Energy bounds for the spin-½ transverse-field Ising chain with period-doubling bonds

An infinite chain has spins Sₙ of length ½ (ħ = 1). A bond of type A adds −SˣₙSˣₙ₊₁ to H, and one of type B adds −0.5 SˣₙSˣₙ₊₁. Each site adds −0.75 Sᶻₙ. The letters are those of the infinite word that A → AB, B → AA generates. Bound the ground-state energy per site, e.

Bounds are rounded outwards (lower ones down, upper ones up). Gaps come from the printed bounds.

The word begins ABAAABABABAAABAAABAAABAB. The letter counts transform by [[1, 2], [1, 0]], with leading eigenvalue 2, so A and B have frequencies 2/3 and 1/3. Counting longer words in the substituted ones gives theirs likewise. Share each term equally among the windows of three spins that hold it. H is the sum of the windows' operators, so e is at least the mean of their lowest levels.

bonds | frequency | operator | lowest level
AA | 1/3 | −0.5 Sˣ₁Sˣ₂ − 0.5 Sˣ₂Sˣ₃ − 0.25 Sᶻ₁ − 0.25 Sᶻ₂ − 0.25 Sᶻ₃ | −0.43674
AB | 1/3 | −0.5 Sˣ₁Sˣ₂ − 0.25 Sˣ₂Sˣ₃ − 0.25 Sᶻ₁ − 0.25 Sᶻ₂ − 0.25 Sᶻ₃ | −0.41299
BA | 1/3 | −0.25 Sˣ₁Sˣ₂ − 0.5 Sˣ₂Sˣ₃ − 0.25 Sᶻ₁ − 0.25 Sᶻ₂ − 0.25 Sᶻ₃ | −0.41299

So e ≥ −0.4210.

On four spins equal shares give −0.4166. Shares may depend on the word, if they still add up along the chain. These optimized and rounded ones do better:

bonds | frequency | operator | lowest level
AAA | 1/6 | −0.26 Sˣ₁Sˣ₂ − 0.48 Sˣ₂Sˣ₃ − 0.26 Sˣ₃Sˣ₄ − 0.04 Sᶻ₁ − 0.34 Sᶻ₂ − 0.32 Sᶻ₃ − 0.05 Sᶻ₄ | −0.4227
AAB | 1/6 | −0.26 Sˣ₁Sˣ₂ − 0.62 Sˣ₂Sˣ₃ − 0.18 Sˣ₃Sˣ₄ − 0.04 Sᶻ₁ − 0.36 Sᶻ₂ − 0.52 Sᶻ₃ − 0.01 Sᶻ₄ | −0.5088
ABA | 1/3 | −0.12 Sˣ₁Sˣ₂ − 0.14 Sˣ₂Sˣ₃ − 0.12 Sˣ₃Sˣ₄ − 0.02 Sᶻ₁ − 0.16 Sᶻ₂ − 0.16 Sᶻ₃ − 0.01 Sᶻ₄ | −0.1898
BAA | 1/6 | −0.18 Sˣ₁Sˣ₂ − 0.62 Sˣ₂Sˣ₃ − 0.26 Sˣ₃Sˣ₄ − 0.02 Sᶻ₁ − 0.54 Sᶻ₂ − 0.36 Sᶻ₃ − 0.05 Sᶻ₄ | −0.5271
BAB | 1/6 | −0.18 Sˣ₁Sˣ₂ − 0.76 Sˣ₂Sˣ₃ − 0.18 Sˣ₃Sˣ₄ − 0.02 Sᶻ₁ − 0.56 Sᶻ₂ − 0.56 Sᶻ₃ − 0.01 Sᶻ₄ | −0.6151

So e ≥ −0.4089.

From above, cut the chain into blocks in symmetrized ground states, so that cut bonds average to zero. For example, open blocks have ground energies −0.791 for A, −0.760 for B, −1.626 for AAA, −1.594 for AAB, −1.593 for ABA and −1.562 for BAB. Optimized cuts give e ≤ −0.395 for blocks of up to 2 spins, −0.4037 for 4, −0.4044 for 6, −0.4051 for 8, −0.4051 for 10, −0.4056 for 12 and −0.4057 for 14. With up to six, the main blocks are ABAAA (38% of the spins), AAABA (37%) and AAA (17%). After 10 substitutions A and B become blocks of 1024 and 1024 spins that tile the chain with the frequencies of A and B. On them, matrix-product states of bond dimension 16 have energies of at most −416.36 and −416.36, so the mean energy over the mean length gives e ≤ −0.40660.

In the optimized lower bounds below, each window may pass to the next any operator on their common spins, which can beat the shares printed above. A gap is the distance to −0.40660, as a fraction of |e| ≈ 0.40660.

spins | words | equal shares | gap | optimized | gap | time
3 | 3 | −0.4210 | 3.5% | −0.4130 | 1.6% | 0.09 s
4 | 5 | −0.4166 | 2.5% | −0.4088 | 0.54% | 0.2 s
5 | 6 | −0.4142 | 1.9% | −0.40728 | 0.17% | 0.3 s
6 | 8 | −0.4128 | 1.5% | −0.40691 | 0.076% | 2 s

Hence −0.40691 ≤ e ≤ −0.40660. The lower bound comes from the optimized windows of six spins in this table, by a separate certificate that is not printed.